Is Seidl's plan optimal for five electrons with a softened Coulomb repulsion?

On a continuous line, the unit cells from x = 0 to 8 have constant densities ρ = A 0.6, B 0.9, C 0.9, D 0.9, E 0.6, F 0.5, G 0.3, H 0.3. Pairs at distance d repel with w = 1/√(d² + 2.25). V is the least mean repulsion of any plan, a joint distribution of the 5 positions with density ρ.

Bounds on V are rounded outwards (lower ones down, upper ones up), and percentages come from the printed numbers. Numbers after “at least” are rounded down, and those after “within” up, as is the constant κ.

With ∫xρ = 16.7 and ∫x²ρ ≈ 76.067, the mean d² of a pair is at most (1/2)(76.067 − 278.89/5) ≈ 10.14, which would need a fixed centre of mass. As w is falling and convex in d², V ≥ 2.840.

The running totals of ρ are 0.6, 1.5, 2.4, 3.3, 3.9, 4.4, 4.7, 5. Seidl's plan puts particles where they reach t, t + 1, t + 2, t + 3 and t + 4, for t uniform in (0, 1), moving linearly through
t | positions | repulsion, at the unrounded positions
0 | 0, 1.44, 2.56, 3.67, 5.2 | 3.742
0.3 | 0.5, 1.78, 2.89, 4, 5.8 | 3.716
0.4 | 0.67, 1.89, 3, 4.17, 6 | 3.698
0.5 | 0.83, 2, 3.11, 4.33, 6.33 | 3.643
0.6 | 1, 2.11, 3.22, 4.5, 6.67 | 3.594
0.7 | 1.11, 2.22, 3.33, 4.67, 7 | 3.528
0.9 | 1.33, 2.44, 3.56, 5, 7.67 | 3.408
1 | 1.44, 2.56, 3.67, 5.2, 8 | 3.345
Integrating over t gives V ≤ 3.60472. The plan would be optimal if w were convex in d, but w is concave below d ≈ 1.06. The tangent at d = 1.91 stays under w down to 0, and using it on that stretch makes w convex and gives V ≥ 3.56005. The two differ because neighbours come within 1.12.

A plan on cell centres becomes a continuous one, with the same distances, when all particles slide together across their cells. This one gives V ≤ 3.670:
probability | cells | d | repulsion, rounded
0.2 | ABDDF | 1, 3, 3, 5, 2, 2, 4, 0, 2, 2 | 3.843
0.1 | ACCEF | 2, 2, 4, 5, 0, 2, 3, 2, 3, 1 | 3.843
0.3 | ACCEG | 2, 2, 4, 6, 0, 2, 4, 2, 4, 2 | 3.531
0.1 | BBDDF | 0, 2, 2, 4, 2, 2, 4, 0, 2, 2 | 4.201
0.2 | BBDEH | 0, 2, 3, 6, 2, 3, 6, 1, 4, 3 | 3.473
0.1 | BCDFH | 1, 2, 4, 6, 1, 3, 5, 2, 4, 2 | 3.429

For a lower bound, take any plan and round each coordinate up or down at random, independently and without bias, to a mesh of spacing h. That adds a variance of h²/6 on average, so if w″ ≤ κ the repulsion rises by at most κh²/6 for each pair, or 5κh²/3 in all. Here w″ peaks at d² = 3.375, and κ = 0.06 suffices. Whatever the plan, each cell's weight goes equally to its ends, giving node occupations m. So for any potential u on the nodes, the rounded plan costs at least the mesh bound, Σmu + min(repulsion − Σu), minimized over all their configurations. For h = 1, with an optimal u rounded:
x = 0, 1, 2, 3, 4, 5, 6, 7, 8: m = 0.3, 0.75, 0.9, 0.9, 0.75, 0.55, 0.4, 0.3, 0.15; u = 0.428, 0.778, 0.974, 1.063, 1.004, 0.806, 0.456, 0.196, 0
Rounded down, Σmu is 3.9827 and the minimum is −0.3895, with particles at 0, 2, 3, 4 and 6.

Finer meshes, with upper bounds from sliding plans across cells of side h (the best of which stands for V in gap/V), give
h | nodes | mesh bound | 5κh²/3, rounded up | V ≥ | V ≤ | gap/V | time
1 | 9 | 3.593 | 0.100 | 3.493 | 3.670 | 4.9% | 0.02 s
1/2 | 17 | 3.606 | 0.025 | 3.581 | 3.621 | 1.1% | 0.07 s
1/4 | 33 | 3.6045 | 0.0063 | 3.5982 | 3.6087 | 0.29% | 0.7 s
1/8 | 65 | 3.60427 | 0.00157 | 3.60270 | 3.60558 | 0.080% | 12 s

The best of these bounds are 3.60270 ≤ V ≤ 3.60472, so Seidl's plan is within 0.057%, but not proved optimal. Changing the range in w = 1/√(d² + s), and taking the better of the mesh h = 1/8 and the bounds from Seidl's plan:
s | V ≥ | V ≤ | Seidl's plan | which is
0.25 | 4.6402 | 4.6403 | 4.6403 | optimal, as the tangent at d = 0.64 leaves w unchanged at all its distances
1 | 4.1173 | 4.1225 | 4.1225 | within 0.13%, but not proved optimal
6.25 | 2.79729 | 2.79816 | 2.80632 | too high by at least 0.29%
20.25 | 1.88203 | 1.88230 | 1.88988 | too high by at least 0.40%